Temple's bound for an excited level of Li₂H₅¹⁰⁺ as a piece of the honeycomb lattice

Nuclei 1–7, of charges 1, 3, 3, 1, 1, 1, 1, are fixed in the xy plane at (0,0), (0,2), (0,4), (0,6), (1,1), (1,3) and (1,5), with x in units of 0.25 and y in units of 0.25√3. An electron in ℝ³, at distances r₁, …, r₇ from them, has H = −½Δ − 1/r₁ − 3/r₂ − 3/r₃ − 1/r₄ − 1/r₅ − 1/r₆ − 1/r₇ in atomic units. We enclose the lowest level E that transforms like y under C₂v, about the centroid, from a trial function's mean ⟨H⟩ and variance σ².

Bounds are rounded outwards (lower ones down, upper ones up), and gaps come from the printed numbers. Each basis's ⟨H⟩ and Eckart's numerator are rounded up, and ρ and Eckart's denominator down.

The point group C₂v makes the sites within {1,4}, {2,3} and {5,7} equivalent. The distances, which the sums use unrounded, are
site | to 1 | to 2 | to 3 | to 4 | to 5 | to 6 | to 7 | others' charge/distance, summed
1 | 0 | 0.866 | 1.73 | 2.60 | 0.5 | 1.32 | 2.18 | 8.80
2 | 0.866 | 0 | 0.866 | 1.73 | 0.5 | 0.5 | 1.32 | 9.95
5 | 0.5 | 0.5 | 1.32 | 2.18 | 0 | 0.866 | 1.73 | 12.5
6 | 1.32 | 0.5 | 0.5 | 1.32 | 0.866 | 0 | 0.866 | 15.8

All trial functions below have E's symmetry. If ρ is at most the next level of that symmetry, then ⟨(H−E)(H−ρ)⟩ ≥ 0, so E ≥ ⟨H⟩ − σ²/(ρ − ⟨H⟩) once ⟨H⟩ < ρ. Birman–Schwinger with N Sturmian shells on each of the 7 sites and a bounded tail certifies these floors under the first three such levels:
N | lowest | second | third | time
2 | −16.7 | −11.2 | −9.14 | 20 ms
4 | −13.3 | −7.69 | −6.43 | 20 ms
6 | −12.8 | −7.02 | −6.14 | 50 ms
8 | −12.7 | −6.86 | −6.09 | 0.1 s
12 | −12.57 | −6.787 | −6.074 | 2.5 s
So take ρ = −6.79.

As a first trial function u, add up
4e^(−1.5rᵢ²) + 10e^(−8rᵢ²) + 5e^(−50rᵢ²) for i = 2, and its negative for i = 3;
2e^(−8rᵢ²) for i = 5, and its negative for i = 7.
With T = −½Δ and V = T − H, normalized u has ⟨T⟩ = 7.91, ⟨V⟩ = 20.31, ‖Tu‖² = 162.8, 2⟨Tu,Vu⟩ = 511.9 and ⟨V²⟩ = 530.2. So ⟨H⟩ is in [−12.41, −12.40] and σ² = ‖Hu‖² − ⟨H⟩² ≈ 162.8 − 511.9 + 530.2 − 153.8, from unrounded integrals, is at most 27.4, which gives E ≥ −12.41 − 27.4/5.61 ≥ −17.3.

Now give each site Gaussians with exponents 0.15×2.5ʲ, j = 0–32 for s, 0–16 for p, 0–7 for d and 2–5 for f, and keep their combinations of that symmetry; the interval integrals take 22 s. Temple uses the Ritz vector, and Lehmann's bound is Temple's maximized over the basis, which grows in j or in angular momentum, whichever gives the smaller σ². The split is the percentage of σ² within 0.03 of a site, from 0.03 to 0.3, and beyond 0.3 (uncertified).
basis | size | ⟨H⟩ | σ² ≤ | split | Temple | Lehmann | its gap/(−E)
s, j≤4 | 15 | −12.19 | 34.3 | 39/53/8 | −18.6 | −13.9 | 14%
s, j≤7 | 24 | −12.506 | 18.3 | 85/14/1 | −15.71 | −13.24 | 5.9%
s, j≤11 | 36 | −12.514 | 3.82 | 87/8/5 | −13.19 | −12.87 | 2.8%
s, j≤16 | 51 | −12.514 | 0.839 | 41/37/22 | −12.67 | −12.66 | 1.2%
sp, j≤16 | 170 | −12.5377 | 0.360 | 96/3/1 | −12.601 | −12.578 | 0.32%
sp, j≤21 | 185 | −12.53779 | 0.0496 | 71/19/10 | −12.5465 | −12.5457 | 0.063%
sp, j≤26 | 200 | −12.53779 | 0.0186 | 22/50/28 | −12.5411 | −12.5407 | 0.023%
spd, j≤26 | 280 | −12.538000 | 0.00437 | 82/11/7 | −12.53877 | −12.53873 | 0.0058%
spd, j≤32 | 298 | −12.538000 | 0.00106 | 24/46/30 | −12.53819 | −12.53817 | 0.0014%
spdf, j≤32 | 354 | −12.5380046 | 0.000509 | 47/26/27 | −12.538094 | −12.538089 | 0.00067%
In the last row Temple's bound is 0.000509/5.75 ≈ 8.9×10⁻⁵ under ⟨H⟩, and beats the Sturmian floor −12.57.

Raising the top exponent from 349246 to 3.4×10⁷ divides σ² by 7.3 and lifts Temple's bound by 0.055, while the unrounded ⟨H⟩ moves by 4×10⁻⁸. A missing cusp costs variance in proportion to (charge × ψ)² at the site. The best ψ has |ψ| = 0.27 at {1,4}, |ψ| = 2.5 at {2,3}, |ψ| = 0.86 at {5,7} and |ψ| < 0.0001 at {6}, which, counting every site, predicts shares of <1%, 99%, 1% and <1%; within 0.03 of the sites, the row sp, j≤16 has <1%, 99%, 1% and <1%. In the row s, j≤7, Lehmann's vector cuts Temple's error, measured from −12.5380046, 4.5-fold although only 36% of it is the wanted state; 63% is the last row's second Ritz state, at −6.76.

Leaving out some of the 354 functions moves the two unrounded bounds as follows:
left out | ⟨H⟩ rises by | Lehmann falls by
j>11 | 3.5×10⁻⁵ | 0.13
exponents up to 0.375 | 9.8×10⁻⁷ | 3.1×10⁻⁶
p | 0.00040 | 0.0091
d | 9.0×10⁻⁵ | 0.0012
f | 4.5×10⁻⁶ | 7.8×10⁻⁵
those on {1,4} | 0.00053 | 0.0028
those on {2,3} | 0.27 | 0.15
those on {5,7} | 0.0050 | 0.047
those on {6} | 0.00012 | 0.0029

With ρ = −11.2 from N = 2, Temple's last gap would be 0.00038 in place of 8.9×10⁻⁵. Lehmann's method with two levels under ρ = −6.08 gives E ≥ −12.538080. Its floor for the second level of this symmetry, with the second Ritz value, puts that level in [−6.75918, −6.75888], which is [5.77882, 5.77920] above E. By Eckart's inequality, at most (⟨H⟩ − E)/(ρ − E) ≤ 7.6×10⁻⁵/5.74 ≤ 1.4×10⁻⁵ of the last Ritz vector's squared norm lies outside the true state. Altogether −12.53808 ≤ E ≤ −12.5380046.